A four-state model of the spin population of O in nitric oxide, bounded by hand

Nitric oxide, NO, has a bond of 1.14 Å, with z pointing from N to O. Take the Coulomb Hamiltonian Ĥ of 11 electrons (4 more are frozen) in 8 orbitals: 3σ² 4σ² 1π⁴ 5σ² 2π¹ of Hartree–Fock (ROHF) in cc-pVTZ, and the 2 virtual combinations closest to the STO-3G space. A is the spin population of O, n↑ − n↓ on that atom for the largest S_z. Atomic orbitals are the valence STO-3G functions, projected on the active orbitals and Löwdin-orthogonalized.

Keep only the ROHF determinant Φ and the normalized parts 1π² → 2π² of ĤΦ, 1π → 2π of AΦ and 1π 5σ → 2π 6σ of ĤΦ. In that order, rounding defines a finite model. With rows separated by semicolons, the energy above Φ's, in 0.01 Eh, is
H = [0, 25, 1, 24; 25, 119, 8, 26; 1, 8, 34, 6; 24, 26, 6, 180],
and A = 0.2832 + 0.01B, with
B = [0, 0, 60, 0; 0, 20, −20, 0; 60, −20, 37, 0; 0, 0, 0, 13].
Enclose ⟨B⟩ in the lowest eigenvector ψ of H, whose eigenvalue is E₀. Bounds are rounded outwards.

The bounds on s² and 2sΔ, and the second proof's energy U, are rounded up before they are used. Widths and the percentage come from the printed numbers.

Without its first row and column, H has Gershgorin discs that start at 119 − 8 − 26 = 85, 34 − 8 − 6 = 20 and 180 − 26 − 6 = 148. By interlacing, its second eigenvalue is at least β = 20. The discs of B give −60 ≤ B ≤ 117. A trial vector with mean energy U and variance σ² is within an angle of ψ whose sine s obeys s² ≤ σ²/(σ² + (β − U)²). If B has mean b and variance Δ² in it, splitting ψ along and across it gives b − 2sΔ − s²(b + 60) ≤ ⟨B⟩ ≤ b + 2sΔ + s²(117 − b).

Φ itself has U = b = 0, σ² = 25² + 1² + 24² = 1202 and Δ² = 60² = 3600. So s² ≤ 1202/(1202 + 20²) ≈ 0.751, 2sΔ ≤ 104, and ⟨B⟩ lies in [−150, 192].

First-order perturbation theory gives (1, −25/119, −1/34, −24/180), and 20 times that rounds to v = (20, −4, −1, −3). Then v·v = 426, Hv = (−173, −62, −64, −170) and Bv = (−60, −60, 1243, −39), so U = −2638/426 ≈ −6.1925, σ² = 66769/426 − U² ≈ 118.39, b = −2086/426 ≈ −4.897 and Δ² = 1553770/426 − b² ≈ 3623. So s² ≤ 118.39/(118.39 + 26.192²) ≈ 0.148, 2sΔ ≤ 46.4, and ⟨B⟩ lies in [−60, 60].

Correcting each entry but the first by its residual over H_ii − U gives (20, −4 + 86.8/125.2, −1 + 70.2/40.2, −3 + 188.6/186.2), and 5 times that rounds to v = (100, −17, 4, −10). Then v·v = 10405, Hv = (−661, 249, 40, 182) and Bv = (240, −420, 6488, −130), so U = −71993/10405 ≈ −6.91908, σ² = 533646/10405 − U² ≈ 3.4138, b = 58392/10405 ≈ 5.612 and Δ² = 42345044/10405 − b² ≈ 4038. So s² ≤ 3.4138/(3.4138 + 26.919²) ≈ 0.00469, 2sΔ ≤ 8.71, and ⟨B⟩ lies in [−4, 15].

A second proof needs no gap. If H + λB − L is positive, its mean in ψ gives λ⟨B⟩ ≥ L − E₀ ≥ L − U, with U = −6.919 from the last v. Each L is just under the lowest eigenvalue of H + λB, found numerically, at the best of 12 round λ of each sign. For λ = 0.02 and L = −6.906 that matrix is [6.906, 25, 2.2, 24; 25, 126.306, 7.6, 26; 2.2, 7.6, 41.646, 6; 24, 26, 6, 187.166]. Eliminating from the last row up, exactly but shown rounded, leaves [3.8285, 21.6661, 1.4306; 21.6661, 122.6942, 6.7665; 1.4306, 6.7665, 41.4537], then [3.7791, 21.4325; 21.4325, 121.5897], and finally 3.7791 − 21.4325²/121.5897 ≈ 0.001. All pivots are positive, so ⟨B⟩ ≥ (−6.906 + 6.919)/0.02 = 0.65.

For λ = −0.02 and L = −7.063 that matrix is [7.063, 25, −0.2, 24; 25, 125.663, 8.4, 26; −0.2, 8.4, 40.323, 6; 24, 26, 6, 186.803]. Eliminating from the last row up, exactly but shown rounded, leaves [3.9795, 21.6596, −0.9709; 21.6596, 122.0442, 7.5649; −0.9709, 7.5649, 40.1303], then [3.956, 21.8426; 21.8426, 120.6182], and finally 3.956 − 21.8426²/120.6182 ≈ 0.0006. All pivots are positive, so ⟨B⟩ ≤ (−7.063 + 6.919)/(−0.02) = 7.2.

The second proof's interval is 2.9 times narrower than the first proof's best. Together they put ⟨B⟩ in [0.65, 7.2], and this model's ⟨A⟩ in [0.2897, 0.3552]. Diagonalization (uncertified) gives E₀ = −6.944, a second eigenvalue of 33.2 against β = 20, and ⟨B⟩ = 3.910, of whose size the width is 168%. With all ²B₁ states of these orbitals, ⟨A⟩ would be 0.292; the bounds cover neither the truncation nor the rounding.